Choosing operators to bound an observable: one C–H σ bond and one C–O σ bond of dioxirane with its C–H5 bond stretched to 1.20 Å

Dioxirane (CH₂O₂, SMILES C1OO1, with its heavy atoms numbered from the left), with its C–H5 bond stretched from 1.09 to 1.20 Å. Bond lengths in Å: C–O2 1.36. We keep 4 electrons in 4 localized RHF/6-31G* orbitals, and freeze the other 20. Filled in the mean field: 1 = σ(C–O2), 2 = σ(C–H5). Empty: 3 = σ*(C–H5), 4 = σ*(C–O2).

Let a_p and b_p remove an up and a down electron from orbital p, and E_pq = a_p†a_q + b_p†b_q. Then H = Σ h_pq E_pq + ½ Σ (pq|rs) (E_pq E_rs − δ_qr E_ps) is defined by these rounded integrals, with h_pq = h_qp and (pq|rs) = (qp|rs) = (rs|pq). Any others are set to zero. That can drop small repulsion integrals, apart from their mean field, which we add to h. With that and the rounding, this H is only a model of the active space. Energies are in millihartree.
h11 = −2469, h22 = −2114, h33 = −1351, h44 = −1510, h12 = −98, h13 = −28, h14 = −55, h23 = −186, h24 = −69, h34 = −57
(11|11) = 808, (11|22) = 375, (11|33) = 383, (11|44) = 675, (22|22) = 675, (22|33) = 620, (22|44) = 430, (33|33) = 619, (33|44) = 435, (44|44) = 647
(12|12) = 10, (13|13) = 11, (14|14) = 171, (23|23) = 160, (24|24) = 27, (34|34) = 25
(11|12) = 13, (11|13) = −6, (11|14) = −97, (11|23) = 90, (11|24) = 40, (11|34) = 20, (22|12) = 9, (22|13) = 21, (22|14) = 83, (22|23) = 15, (22|34) = 8, (33|12) = 6, (33|13) = 17, (33|14) = 82, (33|23) = −2, (33|34) = 4, (44|12) = 10, (44|13) = −3, (44|14) = −18, (44|23) = 113, (44|24) = 23, (44|34) = 7
(12|13) = 9, (12|14) = 11, (12|23) = 9, (12|24) = 14, (12|34) = 12, (13|14) = 12, (13|23) = −3, (13|24) = 11, (13|34) = 14, (14|23) = 36, (14|24) = −5, (14|34) = −7, (23|24) = 5, (23|34) = −6, (24|34) = 22

E₀ is the lowest energy of this finite-basis H for 4 electrons with total spin 0. ⟨H⟩ is linear in the moments γ_pq = ⟨E_pq⟩ and Γ(pq|rs) = ⟨E_pq E_rs⟩ − δ_qr γ_ps, the spin-free one- and two-electron reduced density matrices (RDMs). As H is real, we can take the state to be real, with γ_pq = γ_qp and Γ(pq|rs) = Γ(rs|pq) = Γ(qp|sr). Minimizing ⟨H⟩ over all values of the moments that meet a chosen set of necessary conditions is a semidefinite program, and gives a lower bound (the variational 2-RDM method, or bootstrap).

Our operators are the excitations E_pq, the triplet excitations M_pq = √6 b_p†a_q, the singlet pairs S_pq = b_q a_p + b_p a_q, the triplet pairs T_pq = √6 a_q a_p, the hole pairs S† and T†, and c_p = √2 a_p and c†. The square roots only clear fractions. Averaging a state over all directions of its spin leaves γ and Γ unchanged, so we always do so, for trial states too. Then γ and Γ determine the averages of our operators' products. Normal ordering gives
⟨E_pq†E_rs⟩ = δ_pr γ_qs + Γ(qp|rs)
⟨M_pq†M_rs⟩ = 3δ_pr γ_qs − Γ(qp|rs) − 2Γ(qs|rp)
⟨S_pq†S_rs⟩ = Γ(pr|qs) + Γ(ps|qr)

The N-representability conditions that we impose are:
- Sum rules, two for the number of electrons and one for the total spin: Σ γ_pp = 4, Σ_r Γ(pq|rr) = 3γ_pq and Σ_r Γ(pr|rq) = 0.
- Box bounds: 0 ≤ γ_pp ≤ 2, 0 ≤ Γ(pp|qq) ≤ 4, and any other γ is within ±1 and Γ within ±2.
- ⟨A†A⟩ ≥ 0 for each single operator A above.
- The square O†O has ⟨O†O⟩ ≥ 0 for every real combination O of the operators in a chosen basis, so that their moment matrix ⟨A†B⟩ is positive semidefinite. It has a block for each type of operator, and the constant 1 counts as type E. Complete blocks give the P (S, T), Q (S†, T†) and G (E, M) conditions.

This H is small enough to diagonalize, so we do that first. To make a trial state, we take the main kets of the exact lowest state, and optimize and round their amplitudes. This trial state, which we don't normalize, gives an upper bound. In its kets, pq creates the singlet pair a_p†b_q† + a_q†b_p†, and pp creates a_p†b_p†.
ψ = 200|11 22⟩ − 21|11 33⟩ − 17|22 44⟩ − 3|14 23⟩ − 2|11 44⟩ − 2|13 24⟩ + 2|33 44⟩ − |12 33⟩ − |12 44⟩ − |22 34⟩
Its energy is U ≈ −6236.996, and its correlation energy, counted from its first ket, is 34. The orbitals hold 1.98, 1.98, 0.02 and 0.02 electrons. By the gap we mean U minus the lower bound, and by a gain or loss a rise or fall of the lower bound. We also solve with complete blocks beforehand, and use that bound and E₀ to judge our progress and decide when to stop.

We want to bound X = γ44 in the lowest state with this number and spin. It is the number of electrons in orbital 4, and is 0.0154 in ψ. That lowest state has ⟨H⟩ ≤ U, so we add that to the conditions, and find the least and the greatest X that they allow. We start from the 50 operators that come nearest to annihilating ψ, add 4 by a greedy search for the energy's bound, and drop 14 that add little to it. That gives this basis:
Block E: all but the constant, E11, E22, E31, E32 and E42
Block M: all but M32, M33, M41 and M42
Block S: all but S11, S12, S13 and S14
Block S†: all but S13†, S33† and S34†
Block T†: all but T12† and T34†

We first find the interval that complete blocks allow, so that we can stop if ours gets nearly as narrow. At each step we look for single operators or groups of up to three that would rule out the solution at either end, and shortlist them by cheap estimates that use ψ. We try each candidate by solving for both ends again, and keep the one that narrows the interval most per operator. Those that we show or work through are picked afterwards: the winner, the best for each end and for the energy, and a sample that favours the better ones. We give each with the lowest eigenvalue that its block would have at each end's solution, and with what it would gain for the energy's own lower bound. The ends are rounded outwards, and their rises and falls follow from the rounded ends. Choices are made before rounding, and ties or very near ties are broken arbitrarily. Gains, losses and computed bounds follow from the rounded gaps, so a very small gain or loss shows as zero. Moments, matrix entries, weights and other diagnostics are each rounded from unrounded values, so they can disagree in the last digits, or show as zero when small. Numbers are computed in floating point unless they are called proved. Proved bounds are also rounded outwards, and the proof rounds U up. By the minimizer we mean the optimal moments, taken near their analytic centre if they aren't unique.

Step 1. Now 0.0007 ≤ X ≤ 0.0824, and the gap is 16.54. We try 22 candidates, and show 6.
The solution with the greatest X has Γ(13|24) = −0.55 (−0.01 in ψ; coefficient 22 in ⟨H⟩, counting every term with this moment). For A = M14, B = M23 and C = M32,
⟨A†A⟩ = 3γ44 − 2Γ(11|44) − Γ(14|41) = 0.22
⟨A†B⟩ = −2Γ(12|34) − Γ(14|32) = 0.01, ⟨B†B⟩ = 3γ33 − 2Γ(22|33) − Γ(23|32) = 0.16
⟨A†C⟩ = −2Γ(13|24) − Γ(14|23) = 1.25, ⟨B†C⟩ = −3Γ(23|23) = 0.94, ⟨C†C⟩ = 3γ22 − 2Γ(22|33) − Γ(23|32) = 5.82
So O = A + 0.9B − 0.3C has ⟨O†O⟩ = −0.37, against 0.28 in ψ.
add | eigenvalue at the least X | at the greatest | rise of the least X | fall of the greatest | gain for the energy
1 | −0.000005 | −0.0086 | 0.0000 | 0.0019 | 0.63
E32 | −0.068 | −0.048 | 0.0019 | 0.0057 | 1.97
M32 | −0.16 | −0.25 | 0.0013 | 0.0119 | 2.36
M42 | −0.0013 | −0.074 | 0.0001 | 0.0036 | 1.35
S13 | −0.00032 | −0.012 | 0.0001 | 0.0008 | 0.08
S14 | −0.000006 | −0.045 | 0.0000 | 0.0013 | 0.07
We keep M32, which moves an electron from σ(C–H5) to σ*(C–H5) and flips its spin.

Step 2. Now 0.0020 ≤ X ≤ 0.0705, and the gap is 14.18. We try 19 candidates, and show 5.
The solution with the greatest X has Γ(14|23) = −0.24 (−0.04 in ψ; coefficient 72 in ⟨H⟩) and Γ(14|14) = −0.32 (−0.17 in ψ; coefficient 171 in ⟨H⟩). For A = E23, B = E14, C = E41 and D = E32,
⟨A†A⟩ = γ33 + Γ(23|32) = 0.046
⟨A†B⟩ = Γ(14|32) = 0.027, ⟨B†B⟩ = γ44 + Γ(14|41) = 0.07
⟨A†C⟩ = Γ(14|23) = −0.24, ⟨B†C⟩ = Γ(14|14) = −0.32, ⟨C†C⟩ = γ11 + Γ(14|41) = 1.93
⟨A†D⟩ = Γ(23|23) = −0.29, ⟨B†D⟩ = Γ(14|23) = −0.24, ⟨C†D⟩ = Γ(14|32) = 0.03, ⟨D†D⟩ = γ22 + Γ(23|32) = 1.95
So O = A + 0.9B + 0.3C + 0.2D has ⟨O†O⟩ = −0.11, against 0.095 in ψ.
add | at the least | at the greatest | rise | fall | energy
E11 | −0.000026 | −0.0054 | 0.0000 | 0.0013 | 0.27
E22 | −0.000024 | −0.0035 | 0.0000 | 0.0009 | 0.21
E32 | −0.022 | −0.063 | 0.0019 | 0.0127 | 6.30
S13† | −0.00064 | −0.0025 | 0.0000 | 0.0002 | 0.03
S33† | −0.0058 | −0.046 | 0.0001 | 0.0037 | 0.65
We keep E32, which moves an electron from σ(C–H5) to σ*(C–H5).

Step 3. Now 0.0039 ≤ X ≤ 0.0578, and the gap is 7.88. We try 19 candidates, and show 6.
The solution with the greatest X has Γ(13|24) = −0.23 (−0.01 in ψ; coefficient 22 in ⟨H⟩) and Γ(14|14) = −0.31 (−0.17 in ψ; coefficient 171 in ⟨H⟩). For A = M14, B = M23, C = M32 and D = M41,
⟨A†A⟩ = 3γ44 − 2Γ(11|44) − Γ(14|41) = 0.17
⟨A†B⟩ = −2Γ(12|34) − Γ(14|32) = 0.040, ⟨B†B⟩ = 3γ33 − 2Γ(22|33) − Γ(23|32) = 0.11
⟨A†C⟩ = −2Γ(13|24) − Γ(14|23) = 0.51, ⟨B†C⟩ = −3Γ(23|23) = 0.76, ⟨C†C⟩ = 3γ22 − 2Γ(22|33) − Γ(23|32) = 5.89
⟨A†D⟩ = −3Γ(14|14) = 0.93, ⟨B†D⟩ = −2Γ(13|24) − Γ(14|23) = 0.51, ⟨C†D⟩ = −2Γ(12|34) − Γ(14|32) = 0.04, ⟨D†D⟩ = 3γ11 − 2Γ(11|44) − Γ(14|41) = 5.82
So O = A + B − 0.2C − 0.2D has ⟨O†O⟩ = −0.25, against 0.11 in ψ.
add | at the least | at the greatest | rise | fall | energy
E11 | −0.00048 | −0.0045 | 0.0000 | 0.0008 | 0.37
M41 | −0.018 | −0.15 | 0.0014 | 0.0070 | 1.91
S11 | −0.014 | −0.071 | 0.0017 | 0.0038 | 1.84
S14 | −0.00050 | −0.021 | 0.0000 | 0.0005 | 0.02
S33† | −0.017 | −0.056 | 0.0008 | 0.0054 | 1.64
T12, T14 | −0.00012 | 0.0010 | 0.0000 | 0.0000 | 0.00
We keep M41, which moves an electron from σ(C–O2) to σ*(C–O2) and flips its spin.

Step 4. Now 0.0053 ≤ X ≤ 0.0508, and the gap is 5.97. We try 21 candidates, and show 9.
The solution with the greatest X has Γ(14|14) = −0.292 (−0.17 in ψ; coefficient 171 in ⟨H⟩), Γ(13|13) = −0.16 (0.00 in ψ; coefficient 11 in ⟨H⟩), Γ(11|11) = 1.94, Γ(33|33) = 0.03, Γ(34|34) = 0.006 and Γ(44|44) = 0.029. For O = S44 + 0.4 S33 + 0.2 S11,
⟨O†O⟩ = 2Γ(44|44) + 0.32Γ(33|33) + 0.08Γ(11|11) + 1.6Γ(34|34) + 0.8Γ(14|14) + 0.32Γ(13|13) = 0.058 + 0.010 + 0.155 + 0.010 − 0.234 − 0.051 = −0.052, against 0.063 in ψ.
add | at the least | at the greatest | rise | fall | energy
E11, E22 | −0.0025 | −0.030 | 0.0008 | 0.0125 | 2.21
E11, E22, E42 | −0.0027 | −0.030 | 0.0011 | 0.0141 | 2.69
E22 | −0.00023 | −0.0025 | 0.0001 | 0.0002 | 0.17
S11 | −0.012 | −0.085 | 0.0017 | 0.0079 | 2.67
S12 | −0.0012 | −0.0017 | 0.0001 | 0.0004 | 0.11
S13 | −0.000011 | −0.0010 | 0.0000 | 0.0000 | 0.01
S14 | −0.00079 | −0.0064 | 0.0000 | 0.0001 | 0.01
S33† | −0.019 | −0.082 | 0.0016 | 0.0132 | 2.89
T12, T14, T34 | −0.00010 | 0.0014 | 0.0000 | 0.0000 | 0.01
We keep S33†, which puts a singlet pair into σ*(C–H5).

Step 5. Now 0.0069 ≤ X ≤ 0.0376, and the gap is 3.08. We try 20 candidates, and show 9.
The solution with the greatest X has Γ(14|14) = −0.257 (−0.17 in ψ; coefficient 171 in ⟨H⟩), Γ(11|11) = 1.96, Γ(12|13) = 0.000, Γ(22|33) = 0.002, Γ(23|32) = −0.001, Γ(24|34) = −0.0028 and Γ(44|44) = 0.0327. For O = S44 + 0.7 S23 + 0.13 S11,
⟨O†O⟩ = 2Γ(44|44) + 0.49[Γ(22|33) + Γ(23|32)] + 0.0338Γ(11|11) + 2.8Γ(24|34) + 0.52Γ(14|14) + 0.364Γ(12|13) = 0.0654 + 0.0005 + 0.0662 − 0.0078 − 0.1336 + 0.0000 = −0.0093, against 0.0090 in ψ.
add | at the least | at the greatest | rise | fall | energy
1 | −0.0012 | −0.0028 | 0.0002 | 0.0013 | 0.33
1, E42 | −0.0017 | −0.0050 | 0.0004 | 0.0021 | 0.50
E11 | −0.0012 | −0.0030 | 0.0003 | 0.0013 | 0.34
E11, E22 | −0.0025 | −0.0078 | 0.0014 | 0.0060 | 1.24
E42 | −0.00078 | −0.0023 | 0.0001 | 0.0005 | 0.12
S11 | −0.0060 | −0.015 | 0.0007 | 0.0018 | 0.55
S13 | −0.00048 | −0.0022 | 0.0001 | 0.0008 | 0.14
S13† | −0.00026 | −0.00094 | 0.0000 | 0.0004 | 0.05
T12, T13, T14 | −0.00026 | 0.0013 | 0.0000 | 0.0000 | 0.00
We keep E11 and E22.

Step 6. Now 0.0083 ≤ X ≤ 0.0316, and the gap is 1.843. We try 11 candidates, and show 6.
The solution with the greatest X has Γ(14|14) = −0.238 (−0.17 in ψ; coefficient 171 in ⟨H⟩), Γ(24|34) = −0.0030 (0.0000 in ψ; coefficient 44 in ⟨H⟩), Γ(11|11) = 1.97, Γ(12|13) = 0.000, Γ(22|33) = 0.0009, Γ(23|32) = 0.0002 and Γ(44|44) = 0.0306. For O = S23 + 0.8 S44 + 0.1 S11,
⟨O†O⟩ = [Γ(22|33) + Γ(23|32)] + 1.28Γ(44|44) + 0.02Γ(11|11) + 3.2Γ(24|34) + 0.4Γ(12|13) + 0.32Γ(14|14) = 0.0011 + 0.0392 + 0.0394 − 0.0096 + 0.0000 − 0.0762 = −0.0061, against 0.0053 in ψ.
add | at the least | at the greatest | rise | fall | energy
E42 | −0.0010 | −0.0025 | 0.0001 | 0.0008 | 0.121
S11 | −0.0080 | −0.016 | 0.0007 | 0.0018 | 0.369
S12 | −0.00087 | −0.0016 | 0.0000 | 0.0001 | 0.035
S14 | −0.0016 | −0.0087 | 0.0000 | 0.0007 | 0.084
S13† | −0.000083 | −0.00065 | 0.0000 | 0.0002 | 0.021
T12† | −0.000021 | 0 | 0.0000 | 0.0000 | 0.000
We keep S11, which takes a singlet pair from σ(C–O2).

Step 7. Now 0.0090 ≤ X ≤ 0.0298, and the gap is 1.474. We try 10 candidates, and show 5.
The solution with the greatest X has Γ(24|42) = −0.027 (−0.015 in ψ; coefficient 27 in ⟨H⟩). For A = E24, B = E13 and C = E42,
⟨A†A⟩ = γ44 + Γ(24|42) = 0.00238
⟨A†B⟩ = Γ(13|42) = −0.00100, ⟨B†B⟩ = γ33 + Γ(13|31) = 0.0018
⟨A†C⟩ = Γ(24|24) = −0.0525, ⟨B†C⟩ = Γ(13|24) = −0.021, ⟨C†C⟩ = γ22 + Γ(24|42) = 1.95
So O = A + 0.8B + 0.04C has ⟨O†O⟩ = −0.00049, against 0.0017 in ψ.
add | at the least | at the greatest | rise | fall | energy
E42 | −0.00068 | −0.0018 | 0.0001 | 0.0006 | 0.076
M42 | −0.0019 | −0.0047 | 0.0001 | 0.0005 | 0.073
S12 | −0.0012 | −0.0023 | 0.0001 | 0.0003 | 0.057
S14 | −0.0013 | −0.0076 | 0.0000 | 0.0005 | 0.049
S13† | −0.000065 | −0.00073 | 0.0000 | 0.0002 | 0.019
We keep E42, which moves an electron from σ(C–H5) to σ*(C–O2).

We have added 8 operators. We stop here, because little is left to gain in this way. A greedy search for the energy's bound, in which we allow larger groups, would have added the same ones.
basis | least X | greatest X | energy's gap
chosen for X | 0.0091 | 0.0292 | 1.398
complete | 0.0094 | 0.0281 | 1.233

For a proof, we bound H + fX from below with our basis, where 1/|f| is about the multiplier of the energy condition at each end. The certificates, rounded to rational numbers and verified in exact arithmetic, prove that in every state with this number and spin:
⟨H⟩ + 390X ≥ −6233.425, so ⟨H⟩ ≤ −6236.996 gives X ≥ 0.0091.
⟨H⟩ − 220X ≥ −6243.415, so ⟨H⟩ ≤ −6236.996 gives X ≤ 0.0292.
So we have proved 0.0091 ≤ X ≤ 0.0292 in the lowest state of this H with this number and spin. The exact state from our earlier diagonalization has X ≈ 0.0168.